9 repelling beads joined by 8 springs into a tree

Classical beads a to i move in three dimensions. Each of the springs ab, bc, bh, bi, cd, cf, de, fg has the energy r²/2, and each of the 36 pairs of beads adds −ln r, r being their distance. Springs can cross. Enclose the lowest energy E₀.

Bounds are rounded outwards (lower ones down, upper ones up), the best c down, and energies in other dimensions up. Unless stated otherwise, gaps come from the printed bounds.

For any w > 0, −ln r ≥ m(w) − wr²/2 with m = (1 + ln w)/2, and equality at w = 1/r². Giving each pair a weight w leaves Σ m(w) plus a quadratic form in the positions, with the matrix Ω = L − L(w), where L is the springs' graph Laplacian and L(w) that of the weights. So Ω ⪰ 0 proves E₀ ≥ Σ m(w).

Equal weights. The degrees are 1, 4, 3, 2, 1, 2, 1, 1, 1, and det(λ − L) = λ(λ − 1)²(λ² − 3λ + 1)(λ² − 4λ + 1)(λ² − 7λ + 9). Its lowest nonzero root, 0.26795, must cover the eigenvalue 9w of L(w), so w = 0.02977 (rounded down) and E₀ ≥ −45.26.

Paths. There are 8, 11, 10, 7 pairs at graph distances D = 1, 2, 3, 4. Try w = c/D². By Cauchy–Schwarz a pair's r² is at most D times the sum of r² along a shortest path, so it loads each spring there by c/D, shared equally among such paths. The loads, divided by c, are
bc: 1 + 5/2 + 8/3 + 6/4 = 7.6667
cd cf: 1 + 3/2 + 6/3 + 4/4 = 5.5
ab bh bi: 1 + 3/2 + 2/3 + 2/4 = 3.6667
de fg: 1 + 1/2 + 2/3 + 4/4 = 3.1667
Loads up to 1 keep Ω ⪰ 0, so c ≈ 0.1304. The unrounded c gives m ≈ −0.5184, −1.2116, −1.6171, −1.9047 and E₀ ≥ −46.98. Testing Ω directly allows c = 0.2088, for −38.51.

Free weights. E is convex in the Gram matrix of the beads, so its minimum in 8 dimensions is easy to find, and its unrounded distances give the best w, here rounded down.
pairs | D | r | w | m | r in 3D
ab bh bi | 1 | 1.752 | 0.325 | −0.0620 | 1.75
bc | 1 | 3.187 | 0.0984 | −0.6594 | 3.20
cd cf | 1 | 2.366 | 0.178 | −0.3630 | 2.36
de fg | 1 | 1.649 | 0.367 | −0.0012 | 1.65
ac ch ci | 2 | 4.502 | 0.0493 | −1.0049 | 4.50–4.53
ah ai hi | 2 | 2.356 | 0.18 | −0.3574 | 2.32–2.38
bd bf | 2 | 5.073 | 0.0388 | −1.1247 | 5.08
ce cg | 2 | 4.014 | 0.062 | −0.8903 | 4.01
df | 2 | 3.549 | 0.0793 | −0.7673 | 3.53
ad af dh di fh fi | 3 | 6.269 | 0.0254 | −1.3365 | 5.92–6.67
be bg | 3 | 6.580 | 0.023 | −1.3861 | 6.59
dg ef | 3 | 4.898 | 0.0416 | −1.0898 | 4.87
ae ag eh ei gh gi | 4 | 7.701 | 0.0168 | −1.5432 | 7.21–8.24
eg | 4 | 5.994 | 0.0278 | −1.2914 | 5.96
Ω has the diagonal 0.181, 2.803, 2.274, 1.219, 0.428, 1.219, 0.428, 0.181, 0.181, and exact elimination finds only the positive pivots 0.181, 0.290, 0.482, 0.638, 0.005, 0.04, 0.0006, 0.0007. So E₀ ≥ −33.980. Weights of 14 digits (0.02 s) give −33.942, and with the best of 150 descents in 3D,
−33.942 ≤ E₀ ≤ −33.916.

Relative to the spring energy, which the virial theorem fixes at 18, the gap is 63% with equal weights, 73% with paths, 26% with the best c and 0.14% with free weights. The relaxed optimum spans 4 dimensions (numerically), with Σx² = 78.2, 24.3, 2.78, 2.78 along its principal axes. The trial has Σx² = 78.8, 26.6, 2.83. Of the gap, from unrounded values, 0.1% is the quadratic form Ω, and the tangents lose 99.9%, led by the rows of ae (53.8%), ad (43.0%) and ah (2.3%). The best energies found in 1D (−22.842) and in 2D (−33.658) obey the same bound.